The order of the low levels of BHeH⁶⁺ (line with spacings R and 3R/2, R = 1 bohr)

Two electrons move in the continuum around fixed nuclei: He, B and H lie on a line in that order, with spacings R and 3R/2, where R = 1. In atomic units Ĥ = h₁ + h₂ + 1/r₁₂, with h = −∇²/2 − 2/r_He − 5/r_B − 1/r_H. Energies omit the nuclear repulsion, 10/1 + 5/1.5 + 2/2.5 ≈ 14.133. The point group is C∞v, of whose rotations about the z axis only multiples of 45° are used to sort the states. Levels are numbered 1¹Σ⁺, 2¹Σ⁺, … in each sector. How much of their order can be proved?

Bounds are rounded outwards (lower ones down, upper ones up). Gaps come from the printed numbers.

The states of h below −1.59 are counted by the eigenvalues above 1 of its Birman–Schwinger kernel. Expanding that in 1950 Sturmians, with a bound on the rest, shows that eigenvalue number 31 is at most 0.947, so there are only 30: 10×σ + 6×π + 3×δ + φ. Gaussian orbitals |i⟩ approximate those, and 6×σ + 3×π + δ more allow for correlation. Bounds on their residuals prove h ≥ Σ eᵢ|i⟩⟨i| − 1.59(1 − P), where P projects on all 44. These are the main ones used below, with their radius about the centre of charge, their mean inverse distance from each kind of centre (which shows where they sit) and their e:

orbital | √⟨r²⟩ | ⟨1/r_He⟩ | ⟨1/r_B⟩ | ⟨1/r_H⟩ | e
1σ | 0.351 | 1.02 | 4.99 | 0.66 | −15.183
2σ | 0.981 | 2.29 | 1.31 | 0.46 | −7.105
1π | 0.973 | 0.90 | 1.36 | 0.58 | −5.404
3σ | 1.19 | 0.61 | 1.30 | 1.04 | −5.285
4σ | 1.4 | 1.06 | 0.96 | 0.73 | −3.837
5σ | 1.9 | 0.84 | 0.81 | 0.70 | −3.325
2π | 1.6 | 0.81 | 0.77 | 0.57 | −3.299
1δ | 1.7 | 0.62 | 0.72 | 0.48 | −2.955
6σ | 2.2 | 0.58 | 0.75 | 0.71 | −2.860

Without repulsion a configuration has its bare energy, the sum of its e. A state with an electron outside P is only known to lie above −15.183 − 1.59 = −16.773, a ceiling on every bound from these orbitals. Bazley's projection restores part of the repulsion: by Cauchy–Schwarz, 1/r₁₂ is at least the operator that is (Q r₁₂ Q)⁻¹ on a set Q of configurations and 0 elsewhere, so that replacement lowers every level. Here Q holds all 1936 products, and the true Ĥ in the same space gives upper bounds (27 s). Each gap is relative to the level's distance below the one-electron ion at −15.179.

level | leading configuration (uncertified) | its bare energy | lower | upper | gap
1¹Σ⁺ | (1σ)² 98% | −15.183 − 15.183 = −30.366 | −27.640 | −27.389 | 2.1%
1³Σ⁺ | 1σ 2σ 99% | −15.183 − 7.105 = −22.288 | −21.211 | −21.197 | 0.23%
2¹Σ⁺ | 1σ 2σ 98% | −15.183 − 7.105 = −22.288 | −21.070 | −21.025 | 0.77%
2³Σ⁺ | 1σ 3σ 98% | −15.183 − 5.285 = −20.468 | −19.487 | −19.471 | 0.37%
1³Π | 1σ 1π 98% | −15.183 − 5.404 = −20.587 | −19.444 | −19.423 | 0.49%
3¹Σ⁺ | 1σ 3σ 95% | −15.183 − 5.285 = −20.468 | −19.365 | −19.315 | 1.2%
1¹Π | 1σ 1π 96% | −15.183 − 5.404 = −20.587 | −19.329 | −19.284 | 1.1%
3³Σ⁺ | 1σ 4σ 95% | −15.183 − 3.837 = −19.020 | −18.210 | −18.191 | 0.63%
4¹Σ⁺ | 1σ 4σ 90% | −15.183 − 3.837 = −19.020 | −18.182 | −18.155 | 0.91%
4³Σ⁺ | 1σ 5σ 90% | −15.183 − 3.325 = −18.508 | −17.819 | −17.801 | 0.69%
2³Π | 1σ 2π 97% | −15.183 − 3.299 = −18.482 | −17.769 | −17.750 | 0.74%
2¹Π | 1σ 2π 96% | −15.183 − 3.299 = −18.482 | −17.764 | −17.742 | 0.86%
5¹Σ⁺ | 1σ 5σ 83% | −15.183 − 3.325 = −18.508 | −17.760 | −17.724 | 1.4%
1³Δ | 1σ 1δ 97% | −15.183 − 2.955 = −18.138 | −17.479 | −17.460 | 0.83%
1¹Δ | 1σ 1δ 96% | −15.183 − 2.955 = −18.138 | −17.476 | −17.457 | 0.83%
5³Σ⁺ | 1σ 6σ 91% | −15.183 − 2.860 = −18.043 | −17.441 | −17.417 | 1.1%

The same calculation puts every other level at −17.384 or above, so exactly 5·1 + 3·2 + 5·3 + 3·6 = 44 states lie lower, counting each level's spin and spatial degeneracy. The proved order is 1¹Σ⁺ < 1³Σ⁺ < 2¹Σ⁺ < 2³Σ⁺ < 1³Π < {3¹Σ⁺, 1¹Π} < 3³Σ⁺ < 4¹Σ⁺ < 4³Σ⁺ < {2³Π, 2¹Π, 5¹Σ⁺} < {1³Δ, 1¹Δ} < 5³Σ⁺, with overlapping enclosures in braces. Repulsion puts 2³Σ⁺ below 1¹Π, although 1σ 3σ starts 0.119 above 1σ 1π.

Separate Temple–Lehmann bounds with correlated Gaussians narrow 1¹Σ⁺ to [−27.4010950, −27.4010542], 1³Σ⁺ to [−21.198433, −21.198249] and 1³Π to [−19.426460, −19.425908].

Where one configuration makes up at least half of both a triplet and a singlet of the same symmetry, the best of these enclosures test Hund's rule. The means are those of the pure configuration in each spin:

configuration | levels | ⟨r₁₂⟩ | ⟨1/r₁₂⟩ | singlet − triplet | lower level
1σ 2σ | 1³Σ⁺, 2¹Σ⁺ | 1.03, 0.981 | 1.12, 1.32 | [0.128249, 0.173433] | triplet
1σ 3σ | 2³Σ⁺, 3¹Σ⁺ | 1.14, 1.11 | 1.04, 1.25 | [0.106, 0.172] | triplet
1σ 1π | 1³Π, 1¹Π | 0.985, 0.922 | 1.22, 1.42 | [0.096908, 0.142460] | triplet
1σ 4σ | 3³Σ⁺, 4¹Σ⁺ | 1.35, 1.34 | 0.872, 0.941 | [0.009, 0.055] | triplet
1σ 5σ | 4³Σ⁺, 5¹Σ⁺ | 1.77, 1.75 | 0.734, 0.829 | [0.041, 0.095] | triplet
1σ 2π | 2³Π, 2¹Π | 1.53, 1.53 | 0.761, 0.776 | [−0.014, 0.027] | undecided
1σ 1δ | 1³Δ, 1¹Δ | 1.63, 1.63 | 0.711, 0.717 | [−0.016, 0.022] | undecided